Bosons with density-assisted hopping on the pyrochlore lattice at filling 1/2

Each site of the infinite pyrochlore lattice (corner-sharing tetrahedra) holds any number of bosons, n = b†b. A site has 6 neighbours.
H = −Σ_⟨ij⟩ K_ij + Σ u_i, with K_ij = b_i†b_j + 0.2b_i†(n_i + n_j)b_j + h.c. and u = 8n(n − 1).
Bound e, the lowest energy per site at mean density ⟨n⟩ = 1/2.

Bounds and percentage ranges are rounded outwards (lower ends down, upper ends up). Gaps and other percentages come from the printed numbers.

Anderson's bound writes H as a sum of overlapping cluster Hamiltonians h, each at least its lowest level. A chemical potential handles the density: replacing u by v = u + 2.5n shifts e by 1.25. Each h conserves N = Σ n, so small N can be diagonalized (levels at or near the minimum are rounded down, to certified floors). For the tail of large N, h is bounded by a sum of one-site floors, since K_ij ≤ κ_i + κ_j with κ = 0.8n + 0.4n².
A bond has h = −K₁₂ + (1/6)(v₁ + v₂). On |1, 1⟩, |2, 0⟩ (symmetrized) it is [5/6, −2.4; −2.4, 7/2]. For N = 0…2 the lowest levels are 0, −0.5834, −0.579. For whole n the floor is (14/15)n² − (103/60)n ≥ n − 107/60 on each end, so h ≥ N − 107/30, which is at least −0.5667 from N = 3 on. So e ≥ −1.25 + 3 × (−0.5834) ≥ −3.001.

For the star of bonds around a site, let h be 0.52u + 1.76n at the centre, plus the mean of 0.48u + 1.72n − 3K over its 6 neighbours. For N = 0…7 the lowest levels are 0, −0.406, −0.643, −0.7564, −0.7567, −0.64, −0.392, 0.018, and none is below 0.617 from there to N = 12. For whole n the floor is 2.96n² − 4.8n ≥ 0.6n − 2.44 on the centre and 0.44n² − (113/150)n ≥ 0.6n − 71/75 on each of 6 tips, so h ≥ 0.6N − 8.12, which is at least −0.32 from N = 13 on. The stars add up to H with u replaced by u + 3.48n, so e ≥ −1.74 − 0.7567 ≥ −2.497.

Trial states bound e from above. The best Gutzwiller product of one-site states that was found has probabilities P(0), P(1), … ≈ 0.539, 0.424, 0.036, 0.001, <0.001, … with |⟨b⟩| = 0.66. From its unrounded amplitudes, on-site energy 0.6344 and hopping −2.965 give e ≤ −2.330. Products of clusters of 2 sites, holding 1/6 of the bonds, give −2.335. Those of 3 sites, holding 1/3 of the bonds, give −2.341. Those of 4 sites, holding 1/2 of the bonds, give −2.350.

In the table, a cluster's bonds first have equal weights within a class, each with its share of its ends. Then each u, n and bond gets its own weight. The chemical potential is optimized for every entry. Sectors up to the listed N are certified one by one, on symmetric states, which hold the lowest level by Perron–Frobenius. A double star is a bond and every bond that touches it. A star's rim is the bonds among its tips. 'With all neighbours' adds every adjacent site, and all bonds among them. A 4-clique is four mutually bonded sites. An asterisk means that the tail's floor is reached, so a higher N could do better. Gaps from the reweighted bounds to −2.350 are relative to T = 2.95, the size of the hopping energy in the cluster product.
clusters | sites | N ≤ | states in the largest sector | e ≥ (equal) | e ≥ (reweighted) | gap | seconds
bonds | 2 | 24 | 13 | −3.001 | −3.001 | 22% | 0.07
triangles | 3 | 5 | 5 | −2.665 | −2.665 | 11% | 0.04
4-cliques | 4 | 6 | 9 | −2.650 | −2.650 | 10% | 0.05
stars | 7 | 12 | 227 | −2.498 | −2.497 | 5.0% | 0.4
stars with their rims | 7 | 12 | 705 | −2.517 | −2.497 | 5.0% | 1
double stars | 10 | 17 | 74047 | −2.472 | −2.468* | 4.0% | 39
bonds with all neighbours | 10 | 17 | 74047 | −2.499 | −2.467 | 4.0% | 91

Once averaged over the lattice's symmetries, a state has the same ⟨n⟩, ⟨u⟩ and ⟨K⟩ throughout each class, and reweighting exploits that. The optimum of the equally weighted bonds with all neighbours has these uncertified averages:
part | averages | its best share of the class's u or K
α: 2 sites of degree 6 | ⟨n⟩ = 0.50, ⟨u⟩ = 0.503 | 0.61
β: 2 sites of degree 3 | ⟨n⟩ = 0.49, ⟨u⟩ = 0.449 | 0.16
γ: 6 sites of degree 3 | ⟨n⟩ = 0.50, ⟨u⟩ = 0.449 | 0.23
1 bond α–α | ⟨K⟩ = 0.95 | 0.19
4 bonds α–β | ⟨K⟩ = 0.97 | 0.31
6 bonds α–γ | ⟨K⟩ = 0.98 | 0.49
1 bond β–β | ⟨K⟩ = 0.99 | 0.01
6 bonds γ–γ | ⟨K⟩ = 1.01 | <0.01
After reweighting, ⟨u⟩ = 0.507 on sites and ⟨K⟩ = 0.99 to 1.00 on bonds. Leaving the weights of n, of u or of the bonds unoptimized gives −2.487, −2.494 or −2.498. With all weights free, also making equivalent sites agree on every P(n) up to n = 4 adds nothing visible. At the reweighted optimum (−2.467) the 10-site cluster has N = 5, and P(n) ≈ 0.531, 0.438, 0.030, 0.001, <0.001, … on a site of degree 6, against 0.537, 0.427, 0.035, 0.001, <0.001, … in the cluster product. Thus −2.467 ≤ e ≤ −2.350, and the Gutzwiller bound is too high by 0.67% to 4.7% of T.

With the hopping scaled by s, using reweighted stars with their rims:
s | e ≥ | Gutzwiller e ≤ | its largest |⟨b⟩|
1/4 | −0.496 | −0.429 | 0.56
1/2 | −1.095 | −0.972 | 0.61
3/4 | −1.770 | −1.616 | 0.64
5/4 | −3.258 | −3.092 | 0.68
As e is concave in s, the true hopping energy at s = 1 is at least (−3.258 + 2.35)/0.25 = −3.632 and at most (−2.35 + 1.095)/0.5 = −2.51.